Extending a lower bound as orbitals are added: one C≡Cl bond and one lone pair of CCl⁺ at 1.27 Å

CCl⁺, with its nuclei 1.27 Å apart along z. We keep 8 electrons in 7 localized RHF/cc-pVDZ orbitals, and freeze the other 14. Filled in the mean field: 1 = sp(C), 2 = σ(C–Cl), 3 = πx(C–Cl), 4 = πy(C–Cl). Empty: 5 = πx*(C–Cl), 6 = πy*(C–Cl), 7 = σ*(C–Cl).

Let a_p and b_p remove an up and a down electron from orbital p, and E_pq = a_p†a_q + b_p†b_q. Then H = Σ h_pq E_pq + ½ Σ (pq|rs) (E_pq E_rs − δ_qr E_ps) is defined by these rounded integrals, with h_pq = h_qp and (pq|rs) = (qp|rs) = (rs|pq). Any others are set to zero. That can drop small repulsion integrals, apart from their mean field, which we add to h. With that and the rounding, this H is only a model of the active space. Energies are in millihartree.
h11 = −3779, h22 = −5508, h33 = −4160, h44 = −4160, h55 = −3754, h66 = −3754, h77 = −3473, h12 = 49, h17 = −143, h27 = −137, h35 = −173, h46 = −173
(11|11) = 664, (11|22) = 454, (11|33) = 356, (11|44) = 356, (11|55) = 523, (11|66) = 523, (11|77) = 452, (22|22) = 834, (22|33) = 563, (22|44) = 563, (22|55) = 526, (22|66) = 526, (22|77) = 636, (33|33) = 525, (33|44) = 474, (33|55) = 441, (33|66) = 412, (33|77) = 487, (44|44) = 525, (44|55) = 412, (44|66) = 441, (44|77) = 487, (55|55) = 536, (55|66) = 489, (55|77) = 489, (66|66) = 536, (66|77) = 489, (77|77) = 559
(12|12) = 13, (13|13) = 13, (14|14) = 13, (15|15) = 78, (16|16) = 78, (17|17) = 33, (23|23) = 79, (24|24) = 79, (25|25) = 26, (26|26) = 26, (27|27) = 108, (34|34) = 25, (35|35) = 94, (36|36) = 10, (37|37) = 31, (45|45) = 10, (46|46) = 94, (47|47) = 31, (56|56) = 24, (57|57) = 36, (67|67) = 36
(11|12) = 15, (11|17) = −56, (11|27) = 90, (11|35) = 116, (11|46) = 116, (22|12) = −43, (22|17) = 42, (22|27) = 33, (22|35) = 35, (22|46) = 35, (33|12) = −22, (33|17) = 38, (33|27) = −29, (33|35) = −36, (33|46) = −25, (44|12) = −22, (44|17) = 38, (44|27) = −29, (44|35) = −25, (44|46) = −36, (55|12) = 7, (55|17) = 3, (55|27) = 68, (55|35) = 76, (55|46) = 64, (66|12) = 7, (66|17) = 3, (66|27) = 68, (66|35) = 64, (66|46) = 76, (77|12) = −22, (77|17) = 19, (77|27) = 34, (77|35) = 25, (77|46) = 25
(12|17) = −2, (12|27) = 17, (12|35) = 17, (12|46) = 17, (13|15) = 30, (13|23) = 6, (13|25) = 13, (13|37) = 9, (13|57) = 8, (14|16) = 30, (14|24) = 6, (14|26) = 13, (14|47) = 9, (14|67) = 8, (15|23) = 33, (15|25) = 26, (15|37) = 7, (15|57) = 26, (16|24) = 33, (16|26) = 26, (16|47) = 7, (16|67) = 26, (17|27) = −18, (17|35) = −16, (17|46) = −16, (23|25) = 18, (23|37) = −19, (23|57) = 43, (24|26) = 18, (24|47) = −19, (24|67) = 43, (25|37) = 19, (25|57) = 20, (26|47) = 19, (26|67) = 20, (27|35) = 76, (27|46) = 76, (34|36) = −5, (34|45) = −5, (34|56) = 14, (35|46) = 74, (36|45) = 10, (36|56) = 6, (45|56) = 6

We have numbered the empty orbitals roughly in order of falling occupation, from a preliminary diagonalization of the whole active space. We begin with orbitals 1 to 6, dropping every term of H that has another, and then bring back orbital 7. H, E₀, the operators and the sums over orbitals always refer to the orbitals kept so far.

E₀ is the lowest energy of this finite-basis H for 8 electrons with total spin 0. ⟨H⟩ is linear in the moments γ_pq = ⟨E_pq⟩ and Γ(pq|rs) = ⟨E_pq E_rs⟩ − δ_qr γ_ps, the spin-free one- and two-electron reduced density matrices (RDMs). As H is real, we can take the state to be real, with γ_pq = γ_qp and Γ(pq|rs) = Γ(rs|pq) = Γ(qp|sr). Minimizing ⟨H⟩ over all values of the moments that meet a chosen set of necessary conditions is a semidefinite program, and gives a lower bound (the variational 2-RDM method, or bootstrap).

Our operators are the excitations E_pq, the triplet excitations M_pq = √6 b_p†a_q, the singlet pairs S_pq = b_q a_p + b_p a_q, the triplet pairs T_pq = √6 a_q a_p, the hole pairs S† and T†, and c_p = √2 a_p and c†. The square roots only clear fractions. Averaging a state over all directions of its spin leaves γ and Γ unchanged, so we always do so, for trial states too. Then γ and Γ determine the averages of our operators' products. Normal ordering gives
⟨E_pq†E_rs⟩ = δ_pr γ_qs + Γ(qp|rs)
⟨M_pq†M_rs⟩ = 3δ_pr γ_qs − Γ(qp|rs) − 2Γ(qs|rp)
⟨S_pq†S_rs⟩ = Γ(pr|qs) + Γ(ps|qr)
⟨T_pq†T_rs⟩ = Γ(pr|qs) − Γ(ps|qr)
For holes, add 2δ_pq w_rs + 2δ_rs w_pq − δ_ps w_rq − δ_rq w_ps to each Γ(pq|rs), where w = δ − γ.

The N-representability conditions that we impose are:
- Sum rules, two for the number of electrons and one for the total spin: Σ γ_pp = 8, Σ_r Γ(pq|rr) = 7γ_pq and Σ_r Γ(pr|rq) = −2γ_pq.
- Box bounds: 0 ≤ γ_pp ≤ 2, 0 ≤ Γ(pp|qq) ≤ 4, and any other γ is within ±1 and Γ within ±2.
- ⟨A†A⟩ ≥ 0 for each single operator A above.
- The square O†O has ⟨O†O⟩ ≥ 0 for every real combination O of the operators in a chosen basis, so that their moment matrix ⟨A†B⟩ is positive semidefinite. It has a block for each type of operator, and the constant 1 counts as type E. Complete blocks give the P (S, T), Q (S†, T†) and G (E, M) conditions.

This H is small enough to diagonalize, so we do that first. To make a trial state, we take the main kets of the exact lowest state, and optimize and round their amplitudes. This trial state, which we don't normalize, gives an upper bound. In its kets, pq creates the singlet pair a_p†b_q† + a_q†b_p†, and pp creates a_p†b_p†.
ψ = 200|11 22 33 44⟩ − 23|22 33 44 55⟩ − 23|22 33 44 66⟩ − 15|11 22 33 66⟩ − 15|11 22 44 55⟩ − 9|11 22 35 46⟩ + 3|11 22 33 46⟩ + 3|11 22 35 44⟩ + 3|11 22 35 66⟩ + 3|11 22 46 55⟩ − 3|22 33 46 55⟩ + 3|22 33 55 66⟩ − 3|22 35 44 66⟩ + 3|22 44 55 66⟩ + 2|11 22 34 56⟩ + 2|12 33 44 55⟩ + 2|12 33 44 66⟩
Its energy is U ≈ −22094.452, and its correlation energy, counted from its first ket, is 48. The orbitals hold 1.95, 2.00, 1.98, 1.98, 0.05 and 0.05 electrons, each rounded separately. By the gap we mean U minus the lower bound, and by a gain or loss a rise or fall of the lower bound. We also solve with complete blocks beforehand, and use that bound and E₀ to judge our progress and decide when to stop.

We start with these operators in the basis:
Complete blocks: E, M
The bound is then −22124.8.

At each step we look for single operators or small groups that would rule out the current minimizer, and shortlist them, mainly by cheap estimates that use ψ. We try each candidate by solving again, and keep the one that raises the bound most per operator. Those that we show or work through are picked afterwards: the winner, and a sample that favours large gains and violations. Choices are made before rounding, and ties or very near ties are broken arbitrarily. Gains, losses and computed bounds follow from the rounded gaps, so a very small gain or loss shows as zero. Moments, matrix entries, weights and other diagnostics are each rounded from unrounded values, so they can disagree in the last digits, or show as zero when small. Numbers are computed in floating point unless they are called proved. Proved bounds are rounded outwards, and the windows between them come from the printed numbers, as do percentages. By the minimizer we mean the optimal moments, taken near their analytic centre if they aren't unique.

In tables, O combines the new operators, and perhaps some already in the basis, so that its square has a negative average at the minimizer.

Steps 1 to 6, showing only what we keep:
step | gap | add | O | ⟨O†O⟩ | in ψ | gain
1 | 30.3 | S11†, S44†, S55†, S66† | S11† + 0.9 S44† + 0.3 S55† + 0.3 S66† | −0.60 | 0.20 | 13.8
2 | 16.45 | S33† | S33† + 0.8 S11† + 0.2 S55† + 0.2 S66† | −0.21 | 0.053 | 2.37
3 | 14.08 | S12† | S11† + S12† + 0.2 S55† + 0.2 S66† | −0.047 | 0.053 | 2.03
4 | 12.05 | S22† | S22† + 0.9 S11† + 0.2 S55† + 0.2 S66† | −0.070 | 0.081 | 2.30
5 | 9.75 | T36†, T45† | T36† + T45† | −0.082 | 0.0046 | 2.09
6 | 7.66 | T34†, T56† | T34† + 0.06 T56† | −0.022 | 0.0042 | 1.54

The dual solution is a certificate: it writes ⟨H⟩ as the bound plus nonnegative terms, such as weighted squares. A term's slack is its value in ψ, so the slacks add up to the gap and show where the bound, or ψ, falls short. In a tight certificate, an operator's square can therefore have a large weight only if the operator nearly annihilates ψ. A certificate's split into squares isn't unique, so squares that we quote in different places can come from different splits. If a square averages to −v at the minimizer, forcing it up to zero should raise the bound by about kv²/2, where k is its stiffness. A new operator often gains more than that, since it allows other squares too. One extra solve gives the stiffness of every square: 1/k = gᵀ(∇²Φ)⁻¹g, where g is the gradient of that average with respect to the independent moments, and Φ = −μ Σ log det is the interior-point solver's barrier, summed over the blocks and scalar inequalities, at the central path's point with μ = gap/200.

Step 7. The gap is 6.12. We try 11 candidates, and show 9.
(a) The minimizer has Γ(33|33) = 1.948 (1.966 in ψ) and Γ(13|13) = 0.024 (0.016 in ψ; coefficient 13 in ⟨H⟩, counting every term with this moment). For A = S33†, B = S35†, C = S11† and D = S46†,
⟨A†A⟩ = 4 − 4γ33 + 2Γ(33|33) = 0.030
⟨A†B⟩ = −2γ35 + 2Γ(33|35) = 0.020, ⟨B†B⟩ = 2 − γ33 − γ55 + Γ(33|55) + Γ(35|53) = 0.029
⟨A†C⟩ = 2Γ(13|13) = 0.049, ⟨B†C⟩ = 2Γ(13|15) = −0.015, ⟨C†C⟩ = 4 − 4γ11 + 2Γ(11|11) = 0.125
⟨A†D⟩ = 2Γ(34|36) = 0.007, ⟨B†D⟩ = Γ(34|56) + Γ(36|54) = −0.006, ⟨C†D⟩ = 2Γ(14|16) = −0.015, ⟨D†D⟩ = 2 − γ44 − γ66 + Γ(44|66) + Γ(46|64) = 0.029
So O = A − 0.7B − 0.5C − 0.5D has ⟨O†O⟩ = −0.023, against 0.020 in ψ.
Adding S35† and S46† would give the enlarged matrix the lowest eigenvalue −0.029, whose eigenvector's square has stiffness 1800, which suggests a gain of 0.76. They gain 1.21, and separately they gain 0.46 and 0.46.
(b) The minimizer has Γ(56|56) = −0.023 (0.03 in ψ; coefficient 24 in ⟨H⟩), Γ(11|11) = 1.93, Γ(15|15) = −0.24, Γ(16|16) = −0.24, Γ(55|55) = 0.04 and Γ(66|66) = 0.04. For O = S55 + S66 + 0.2 S11,
⟨O†O⟩ = 2Γ(55|55) + 2Γ(66|66) + 0.08Γ(11|11) + 4Γ(56|56) + 0.8Γ(15|15) + 0.8Γ(16|16) = 0.080 + 0.080 + 0.154 − 0.092 − 0.192 − 0.192 = −0.162, against 0.058 in ψ.
Adding S11, S55 and S66 would give eigenvalue −0.091 and stiffness 310, so we expect 1.3. They gain 0.54.
Gains from other candidates: S11, S44 and S66 → 0.02; S34† and S56† → 0.78; S35† → 0.46; S46† → 0.46; T12†, T35† and T46† → 0.04; T12† and T46† → 0.01; T35† and T46† → 0.00.
We keep S35† and S46†. Since S35† puts an electron into the nearly full πx(C–Cl), it nearly annihilates ψ, and its square averages to only 0.022 there. The new certificate has S35† in the square of S12† + 0.79 S11† + 0.46 S22† + 0.28 S35† + …, with weight 63, and its cross terms with S35† supply 55 of the coefficient 60 of Γ(13|15) in ⟨H⟩.

Step 8. The gap is 4.91. We try 12 candidates, and show 7.
Terms with most slack, taking at most one from each block: the square of S11† + 0.73 S12† + 0.35 S22† + 0.17 S33† + … with weight 114 has 0.9; the square of M22 + 0.94 M55 + 0.94 M66 − 0.79 M21 + … with weight 101 has 0.8.
(a) The minimizer has γ55 = 0.063 (0.050 in ψ) and γ66 = 0.063 (0.050 in ψ). For A = T35†, B = T46† and C = T12†,
⟨A†A⟩ = 6 − 3γ33 − 3γ55 + Γ(33|55) − Γ(35|53) = 0
⟨A†B⟩ = Γ(34|56) − Γ(36|54) = −0.007, ⟨B†B⟩ = 6 − 3γ44 − 3γ66 + Γ(44|66) − Γ(46|64) = 0
⟨A†C⟩ = Γ(13|25) − Γ(15|23) = 0.004, ⟨B†C⟩ = Γ(14|26) − Γ(16|24) = 0.004, ⟨C†C⟩ = 6 − 3γ11 − 3γ22 + Γ(11|22) − Γ(12|21) = 0.000
So O = A + B − 0.7C has ⟨O†O⟩ = −0.025, against 0.0011 in ψ.
Adding T12†, T35† and T46† would give eigenvalue −0.010 and stiffness 1600, so we expect 0.08. They gain 0.13, though none of them helps alone.
(b) The minimizer has Γ(33|44) = 3.888 (3.919 in ψ). For A = S34†, B = S36† and C = S56†,
⟨A†A⟩ = 2 − γ33 − γ44 + Γ(33|44) + Γ(34|43) = 0
⟨A†B⟩ = −γ46 + Γ(33|46) + Γ(34|63) = 0.010, ⟨B†B⟩ = 2 − γ33 − γ66 + Γ(33|66) + Γ(36|63) = 0.02
⟨A†C⟩ = Γ(35|46) + Γ(36|45) = −0.17, ⟨B†C⟩ = −γ35 + Γ(35|66) + Γ(36|65) = −0.03, ⟨C†C⟩ = 2 − γ55 − γ66 + Γ(55|66) + Γ(56|65) = 1.92
So O = A − 0.3B + 0.1C has ⟨O†O⟩ = −0.017, against 0.0031 in ψ.
Adding S34†, S36† and S56† would give eigenvalue −0.016 and stiffness 7000, so we expect 0.90. They gain 1.39, though none of them helps alone.
(c) The minimizer has Γ(33|44) = 3.888 (3.919 in ψ). For A = S34† and B = S56†,
⟨A†A⟩ = 2 − γ33 − γ44 + Γ(33|44) + Γ(34|43) = 0
⟨A†B⟩ = Γ(35|46) + Γ(36|45) = −0.17, ⟨B†B⟩ = 2 − γ55 − γ66 + Γ(55|66) + Γ(56|65) = 1.92
So O = A + 0.1B has ⟨O†O⟩ = −0.015, against 0.0034 in ψ.
Adding S34† and S56† would give eigenvalue −0.014 and stiffness 7000, so we expect 0.69. They gain 1.06, though neither helps alone.
Gains from other candidates: S11, S44 and S66 → 0.06; S11, S55 and S66 → 0.57; S34† and S45† → 0.17; S34†, S45† and S56† → 1.39.
We keep S34† and S56†. To see why S34† and S56† go together, note that S34†|11 22 35 46⟩ = S56†|11 22 33 44⟩ and S34†|11 22 34 56⟩ = −2 S56†|11 22 33 44⟩. In ψ, |11 22 35 46⟩, |11 22 34 56⟩ and |11 22 33 44⟩ have amplitudes −9, 2 and 200, so they cancel in S34† + 0.065 S56†. Its square averages to 0.0010 in ψ, against 0.0089 for S34† alone. The new certificate has S56† in the square of S34† + 0.08 S56†, with weight 127, and its cross terms with S56† supply 19 of the coefficient 20 of Γ(36|45) in ⟨H⟩.

With 15 operators added, the gap is 3.85. We stop here, and accept this gap against the 2.386 that complete blocks would leave. We try removing each operator in turn, and drop 29 that add little. We keep these, with a gap of 4.06:
Block E: all but E21, E22, E32, E34, E42, E43, E52, E56, E62 and E65
Block M: M12, M21, M22, M33, M34, M35, M36, M43, M44, M45, M46, M53, M55, M56, M64, M65, M66
Block S†: S11†, S12†, S22†, S33†, S34†, S35†, S44†, S46†, S55†, S56†, S66†
Block T†: T34†, T36†, T45†, T56†

The sum-of-squares certificate for the conditions that we chose, rounded to rational numbers and verified in exact arithmetic, proves E₀ ≥ −22098.51.

With the trial state, we have proved −22098.51 ≤ E₀ ≤ −22094.45, a window of 4.06, or 8.5% of ψ's correlation energy. Our earlier diagonalization gave E₀ ≈ −22094.97, so the lower bound is off by 3.54 and the upper by 0.52.

Now bring back orbital 7, σ*(C–Cl). That can lower E₀, so the last lower bound need not hold.

As before, we first diagonalize H, solve with complete blocks, and make a trial state:
ψ = 100|11 22 33 44⟩ − 11|22 33 44 55⟩ − 11|22 33 44 66⟩ − 7|11 22 33 66⟩ − 7|11 22 44 55⟩ − 4|11 22 35 46⟩ − 3|11 33 44 77⟩ + 2|11 22 33 46⟩ + 2|11 22 35 44⟩ − 2|11 27 33 46⟩ − 2|11 27 35 44⟩ − |11 22 33 77⟩ + |11 22 34 56⟩ + |11 22 35 66⟩ − |11 22 44 77⟩ + |11 22 46 55⟩ + |11 23 44 57⟩ + |11 24 33 67⟩ + |12 33 44 55⟩ + |12 33 44 66⟩ − |12 33 44 77⟩ + |17 22 33 44⟩ + |17 22 33 46⟩ + |17 22 35 44⟩ − |22 33 44 77⟩ − |22 33 46 55⟩ + |22 33 55 66⟩ − |22 35 44 66⟩ + |22 44 55 66⟩
Its energy is U ≈ −22111.619, and its correlation energy, counted from its first ket, is 66. The orbitals hold 1.95, 1.99, 1.98, 1.98, 0.05, 0.05 and 0.01 electrons, each rounded separately.

With the basis that we have, the bound is −28437.

No operator in the basis acts on the new orbital yet. So for as long as box bounds account for over 30% of the gap, we try whole classes of operators that do, and keep the class that gains most per operator if it closes at least a fifth of the gap. The gap is 6325.
Terms with most slack: 176(2 − Γ(11|17)) has 348; 152(2 + Γ(27|53)) has 307.
The off-diagonal moments that lower the minimizer's energy most, relative to ψ, are Γ(11|27) = −2 (−0.01 in ψ; coefficient 180 in ⟨H⟩), Γ(27|53) = −2 (0.02 in ψ; coefficient 152 in ⟨H⟩) and Γ(27|64) = −2 (0.02 in ψ; coefficient 152 in ⟨H⟩).
add | gain
E17, E27, E37, E47, E57, E67 | 4687
E17, E27, E37, E47, E57, E67, E71, E72, E73, E74, E75, E76, E77 | 6272
E71, E72, E73, E74, E75, E76 | 4211
M17, M27, M37, M47, M57, M67 | 1671
M17, M27, M37, M47, M57, M67, M71, M72, M73, M74, M75, M76, M77 | 2831
M71, M72, M73, M74, M75, M76 | 1315
S17, S27, S37, S47, S57, S67, S77 | 59
S17†, S27†, S37†, S47†, S57†, S67†, S77† | 2011
T17, T27, T37, T47, T57, T67 | 1
T17†, T27†, T37†, T47†, T57†, T67† | 0
We keep E17, E27, E37, E47, E57 and E67.

The gap is 1638.
Terms with most slack: 108(2 + Γ(27|27)) has 210; 86(2 + Γ(23|57)) has 171; 86(2 + Γ(24|67)) has 171.
Off the diagonal, the energy is lowered most by Γ(27|27) = −2 (−0.06 in ψ; coefficient 108 in ⟨H⟩), Γ(23|57) = −2 (−0.01 in ψ; coefficient 86 in ⟨H⟩) and Γ(24|67) = −2 (−0.01 in ψ; coefficient 86 in ⟨H⟩).
add | gain
E71, E72, E73, E74, E75, E76 | 1545
E71, E72, E73, E74, E75, E76, E77 | 1585
M17, M27, M37, M47, M57, M67 | 981
M17, M27, M37, M47, M57, M67, M71, M72, M73, M74, M75, M76, M77 | 1585
M71, M72, M73, M74, M75, M76 | 580
S17, S27, S37, S47, S57, S67, S77 | 165
S17†, S27†, S37†, S47†, S57†, S67†, S77† | 689
T17, T27, T37, T47, T57, T67 | 0
T17†, T27†, T37†, T47†, T57†, T67† | 0
We keep E71, E72, E73, E74, E75 and E76.

Step 1. The gap is 93.1. We try 30 candidates, and show 12.
Slack in each block or other part of the certificate, leaving out any that rounds to zero: box bounds 4, single operators 2, E 76, M 2, S† 9.
Terms with most slack: the square of E12 + 0.97 E27 + 0.53 E11 + 0.49 E72 + … with weight 90 has 37; the square of S11† + 0.74 S22† + 0.51 S12† + 0.33 S33† + … with weight 33 has 8.
(a) The minimizer has Γ(17|22) = −0.91 (0.04 in ψ; coefficient 84 in ⟨H⟩), Γ(12|27) = −0.66 (−0.02 in ψ; coefficient 34 in ⟨H⟩), Γ(11|22) = 3.49, Γ(12|21) = −1.75, Γ(22|77) = 0.04 and Γ(27|72) = 0.01. For O = S27 + 0.6 S12,
⟨O†O⟩ = [Γ(22|77) + Γ(27|72)] + 0.36[Γ(11|22) + Γ(12|21)] + 1.2[Γ(12|27) + Γ(17|22)] = 0.05 + 0.63 − 1.88 = −1.20, against 0.74 in ψ.
Adding S12 and S27 would give eigenvalue −0.89 and stiffness 42, so we expect 17. They gain 22.6.
(b) The minimizer has Γ(22|27) = 2.00 (0.00 in ψ; coefficient 66 in ⟨H⟩), γ22 = 1.98, γ27 = 0.00, γ77 = 0.03 and Γ(22|22) = 1.96. For O = M22 + M27,
⟨O†O⟩ = [3γ22 − 3Γ(22|22)] + [3γ77 − 2Γ(22|77) − Γ(27|72)] + 2[3γ27 − 3Γ(22|27)] = 0.06 + 0.00 − 12.00 = −11.94, against less than 0.1 in ψ.
Adding M27 would give eigenvalue −6.4 and stiffness 0.71, so we expect 15. It gains 51.9.
(c) The minimizer has γ11 = 1.75 and γ17 = −0.05. For O = E21 + E27,
⟨O†O⟩ = [γ11 + Γ(12|21)] + [γ77 + Γ(27|72)] + 2[γ17 + Γ(12|27)] = 0.00 + 0.04 − 1.42 = −1.38, against 0.02 in ψ.
Adding E21 would give eigenvalue −0.70 and stiffness 250, so we expect 61. It gains 38.9.
Gains from other candidates: E22 → 40.6; E77 → 40.6; M17 → 35.7; M27, M72 and M77 → 61.2; M71 → 22.5; M72 → 13.2; S17 and S77 → 34.5; S22, S27 and S77 → 5.3; S27† → 38.9.
We keep M27, which moves an electron from σ*(C–Cl) to σ(C–Cl) and flips its spin. Since M27 puts an electron into the nearly full σ(C–Cl), it nearly annihilates ψ, and its square averages to only 0.0068 there. The new certificate has M27 in the square of M27 − 0.12 M55 − 0.12 M66 − 0.09 M21 + …, with weight 129, and its cross terms with M27 supply 46 of the coefficient 84 of Γ(17|22) in ⟨H⟩.

Step 2. The gap is 41.2. We try 29 candidates, and show 9.
Terms with most slack: the square of E27 + 0.44 E35 + 0.44 E46 + 0.39 E11 + … with weight 300 has 9; the square of S12† + 0.93 S11† + 0.46 S22† + 0.29 S35† + … with weight 64 has 5.
(a) The minimizer has Γ(67|76) = −0.027 (0.000 in ψ; coefficient 36 in ⟨H⟩), Γ(24|67) = −0.032 (−0.012 in ψ; coefficient 86 in ⟨H⟩), γ22 = 1.977, γ77 = 0.032 and Γ(24|42) = −1.942. For O = E67 + 0.6 E42,
⟨O†O⟩ = [γ77 + Γ(67|76)] + 0.36[γ22 + Γ(24|42)] + 1.2Γ(24|67) = 0.005 + 0.013 − 0.038 = −0.020, against 0.0024 in ψ.
Adding E42 would give eigenvalue −0.025 and stiffness 5000, so we expect 1.6. It gains 2.7.
(b) The minimizer has Γ(37|37) = −0.18 (−0.02 in ψ; coefficient 31 in ⟨H⟩) and Γ(47|47) = −0.18 (−0.02 in ψ; coefficient 31 in ⟨H⟩). For A = S22†, B = S33†, C = S44† and D = S77†,
⟨A†A⟩ = 4 − 4γ22 + 2Γ(22|22) = 0.01
⟨A†B⟩ = 2Γ(23|23) = 0.001, ⟨B†B⟩ = 4 − 4γ33 + 2Γ(33|33) = 0.03
⟨A†C⟩ = 2Γ(24|24) = 0.001, ⟨B†C⟩ = 2Γ(34|34) = 0.00, ⟨C†C⟩ = 4 − 4γ44 + 2Γ(44|44) = 0.03
⟨A†D⟩ = 2Γ(27|27) = −0.37, ⟨B†D⟩ = 2Γ(37|37) = −0.37, ⟨C†D⟩ = 2Γ(47|47) = −0.37, ⟨D†D⟩ = 4 − 4γ77 + 2Γ(77|77) = 3.91
So O = A + 0.8B + 0.8C + 0.2D has ⟨O†O⟩ = −0.18, against 0.12 in ψ.
Adding S77† would give eigenvalue −0.12 and stiffness 470, so we expect 3.4. It gains 6.4.
Gains from other candidates: E77 → 1.7; M17 → 4.1; M72 → 5.0; S11, S55 and S66 → 1.0; S17† → 1.5; S27† → 0.1; S45† → 0.1.
We keep S77†, which puts a singlet pair into σ*(C–Cl). The new certificate has S77† in the square of S22† + 0.62 S33† + 0.62 S44† + 0.14 S77† + …, with weight 46, and its cross terms with S77† supply 27 of the coefficient 108 of Γ(27|27) in ⟨H⟩.

Step 3. The gap is 34.8. We try 28 candidates, and show 9.
(a) The minimizer has γ11 = 1.896 (1.95 in ψ), Γ(11|11) = 1.896, Γ(11|12) = 0.017, Γ(11|22) = 3.787 and Γ(12|21) = −1.90. For O = M11 + 0.9 M21,
⟨O†O⟩ = [3γ11 − 3Γ(11|11)] + 0.81[3γ11 − 2Γ(11|22) − Γ(12|21)] − 5.4Γ(11|12) = 0.000 + 0.011 − 0.092 = −0.081, against 0.0083 in ψ.
Adding M11 would give eigenvalue −0.072 and stiffness 520, so we expect 1.3. It gains 3.9.
(b) The minimizer has Γ(56|56) = −0.06 (0.02 in ψ; coefficient 24 in ⟨H⟩), Γ(15|15) = −0.31 (−0.21 in ψ; coefficient 78 in ⟨H⟩), Γ(16|16) = −0.31 (−0.21 in ψ; coefficient 78 in ⟨H⟩), Γ(55|55) = 0.07 and Γ(66|66) = 0.07. For O = S55 + S66 + 0.3 S11,
⟨O†O⟩ = 2Γ(55|55) + 2Γ(66|66) + 0.18Γ(11|11) + 4Γ(56|56) + 1.2Γ(15|15) + 1.2Γ(16|16) = 0.14 + 0.14 + 0.34 − 0.24 − 0.37 − 0.37 = −0.36, against 0.073 in ψ.
Adding S11, S55 and S66 would give eigenvalue −0.18 and stiffness 120, so we expect 1.9. They gain 1.1.
(c) The minimizer has Γ(12|17) = −0.065 (0.00 in ψ; coefficient −4 in ⟨H⟩), γ77 = 0.02, Γ(11|77) = 0.00 and Γ(17|71) = 0.00. For O = M21 − 0.9 M17,
⟨O†O⟩ = [3γ11 − 2Γ(11|22) − Γ(12|21)] + 0.81[3γ77 − 2Γ(11|77) − Γ(17|71)] + 5.4Γ(12|17) = 0.01 + 0.05 − 0.35 = −0.29, against 0.022 in ψ.
Adding M17 would give eigenvalue −0.18 and stiffness 2.0, so we expect less than 0.1. It gains 4.3.
Gains from other candidates: E21 → 4.3; E32 → 2.8; E42 → 2.8; M71 → 0.4; M77 → 3.9; S27† → 0.1.
We keep M17, which moves an electron from σ*(C–Cl) to sp(C) and flips its spin.

Step 4. The gap is 30.5. We try 27 candidates, and show 6.
Slack by part: single operators 1.8, E 15.4, M 7.2, S† 5.9, T† 0.2.
Terms with most slack: the square of E27 + 0.52 E35 + 0.52 E46 − 0.97 + … with weight 282 has 7; the square of S11† + 0.65 S12† + 0.55 S22† + 0.34 S33† + … with weight 76 has 4.5; the square of M27 − 0.13 M55 − 0.13 M66 − 0.1 M17 + … with weight 136 has 3.8.
Off the diagonal, the energy is lowered most by Γ(27|27) = −0.14 (−0.06 in ψ; coefficient 108 in ⟨H⟩), Γ(27|35) = −0.14 (−0.09 in ψ; coefficient 152 in ⟨H⟩), Γ(27|46) = −0.14 (−0.09 in ψ; coefficient 152 in ⟨H⟩) and Γ(15|15) = −0.28 (−0.21 in ψ; coefficient 78 in ⟨H⟩).
add | lowest eigenvector of the enlarged matrix | eigenvalue −v | eigenvector's square in ψ | k | kv²/2 | gain
E32 | 0.7 E57 + 0.5 E32 + 0.4 E15 + 0.2 E31 + … | −0.022 | 0.0036 | 3400 | 0.8 | 1.5
M11 | 0.8 M11 + 0.4 M17 + 0.4 M21 − 0.2 M35 + … | −0.077 | 0.0037 | 450 | 1.3 | 5.7
M72 | 0.8 M27 + 0.4 M35 + 0.4 M46 − 0.1 M72 + … | −0.051 | 0.038 | 1300 | 1.7 | 4.0
M77 | 0.7 M77 − 0.5 M21 + 0.3 M22 − 0.2 M17 + … | −0.045 | 0.0080 | 870 | 0.9 | 5.7
S11, S55, S66 | 0.7 S55 + 0.7 S66 + 0.2 S11 | −0.14 | 0.030 | 120 | 1.2 | 0.7
S36† | 0.9 S34† − 0.5 S36† + 0.06 S56† | −0.0071 | 0.0021 | 2300 | 0.1 | 0.2
We keep M11, which flips the spin in sp(C).

Step 5. The gap is 24.79. We try 24 candidates, and show 10.
(a) The minimizer has Γ(27|27) = −0.12 (−0.06 in ψ; coefficient 108 in ⟨H⟩) and Γ(25|37) = −0.08 (0.02 in ψ; coefficient 38 in ⟨H⟩). For A = M27, B = M72, C = M53 and D = M64,
⟨A†A⟩ = 3γ77 − 2Γ(22|77) − Γ(27|72) = 0.030
⟨A†B⟩ = −3Γ(27|27) = 0.36, ⟨B†B⟩ = 3γ22 − 2Γ(22|77) − Γ(27|72) = 5.92
⟨A†C⟩ = −2Γ(25|37) − Γ(27|35) = 0.29, ⟨B†C⟩ = −2Γ(23|57) − Γ(27|53) = 0.03, ⟨C†C⟩ = 3γ33 − 2Γ(33|55) − Γ(35|53) = 5.73
⟨A†D⟩ = −2Γ(26|47) − Γ(27|46) = 0.29, ⟨B†D⟩ = −2Γ(24|67) − Γ(27|64) = 0.03, ⟨C†D⟩ = −2Γ(34|65) − Γ(35|64) = 0.02, ⟨D†D⟩ = 3γ44 − 2Γ(44|66) − Γ(46|64) = 5.73
So O = A − 0.06B − 0.05C − 0.05D has ⟨O†O⟩ = −0.021, against 0.026 in ψ.
Adding M72 would give eigenvalue −0.039 and stiffness 1400, so we expect 1.1. It gains 2.79.
(b) The minimizer has Γ(56|56) = −0.032 (0.02 in ψ; coefficient 24 in ⟨H⟩), Γ(15|15) = −0.27 (−0.21 in ψ; coefficient 78 in ⟨H⟩), Γ(16|16) = −0.27 (−0.21 in ψ; coefficient 78 in ⟨H⟩), Γ(11|11) = 1.91, Γ(55|55) = 0.05 and Γ(66|66) = 0.05. For O = S55 + S66 + 0.3 S11,
⟨O†O⟩ = 2Γ(55|55) + 2Γ(66|66) + 0.18Γ(11|11) + 4Γ(56|56) + 1.2Γ(15|15) + 1.2Γ(16|16) = 0.10 + 0.10 + 0.34 − 0.13 − 0.32 − 0.32 = −0.23, against 0.073 in ψ.
Adding S11, S55 and S66 would give eigenvalue −0.12 and stiffness 150, so we expect 1.1. They gain 0.72.
Gains from other candidates: E21 → 1.26; E32 → 1.71; E62 → 0.32; E77 → 0.06; M54 → 0.02; S17† → 0.10; S24† and S67† → 0.88; S45† → 0.10.
We keep M72, which moves an electron from σ(C–Cl) to σ*(C–Cl) and flips its spin. Note that M27|11 33 44 77⟩ = −M72|11 22 33 44⟩. These kets have amplitudes −3 and 100 in ψ, so they cancel in M27 − 0.03 M72. Its square averages to 0.0019 in ψ, against 0.0068 for M27 alone.

Steps 6 to 10, showing only what we keep:
step | gap | add | O | ⟨O†O⟩ | in ψ | gain
6 | 22.00 | E32 | E57 + 0.6 E32 | −0.017 | 0.0024 | 1.64
7 | 20.36 | E42 | E67 + 0.6 E42 | −0.019 | 0.0024 | 2.21
8 | 18.15 | E21 | E21 + 0.3 E66 + 0.2 E11 − 0.2 E33 + 0.2 E46 | −0.0080 | 0.016 | 0.54
9 | 17.61 | T27†, T35†, T46† | T35† + T46† + 0.9 T27† | −0.057 | 0.0032 | 0.94
10 | 16.67 | S11, S55, S66, S77 | S55 + S66 + 0.7 S77 + 0.3 S11 | −0.31 | 0.077 | 1.44

With 27 operators added, the gap is 15.23. We stop here, and accept this gap against the 9.17 that complete blocks would leave. We try removing each operator in turn, and drop E36, E45, E54, E63, M34 and M43, which add little. The gap is then 15.51.

The sum-of-squares certificate for the conditions that we chose, rounded to rational numbers and verified in exact arithmetic, proves E₀ ≥ −22127.13. These are some of its main squares:
weight | operator | slack
568 | E27 − 0.18 E17 + 0.16 E35 + 0.16 E46 + … | 1.6
170 | E11 + 0.87 E55 + 0.87 E66 − 4.03 + … | 1.7
140 | E35 + 0.55 E46 − 0.42 E44 + 1.38 + … | 1.1
123 | S11† + 0.58 S12† + 0.16 S22† + 0.14 S55† + … | 1.1
98 | E46 − 0.35 E33 − 0.15 E55 + 0.89 + … | 0.4
Note that S11†|22 33 44 55⟩ = S55†|11 22 33 44⟩. These kets have amplitudes −11 and 100 in ψ, so they cancel in S11† + 0.11 S55†. Its square averages to 0.049 in ψ, against 0.095 for S11† alone.

With the trial state, we have proved −22127.13 ≤ E₀ ≤ −22111.61, a window of 15.52, or 24% of ψ's correlation energy. Our earlier diagonalization gave E₀ ≈ −22114.49, so the lower bound is off by 12.64 and the upper by 2.88.

Here is a summary, with the gaps that complete blocks would leave, alone and with the T1 and T2 conditions (⟨O†O + OO†⟩ ≥ 0 for every cubic O):
orbitals | operators kept | gap | with P, Q and G | with T1 and T2 too
6 | 59 | 4.06 | 2.386 | 0.561
7 | 80 | 15.51 | 9.17 | 3.05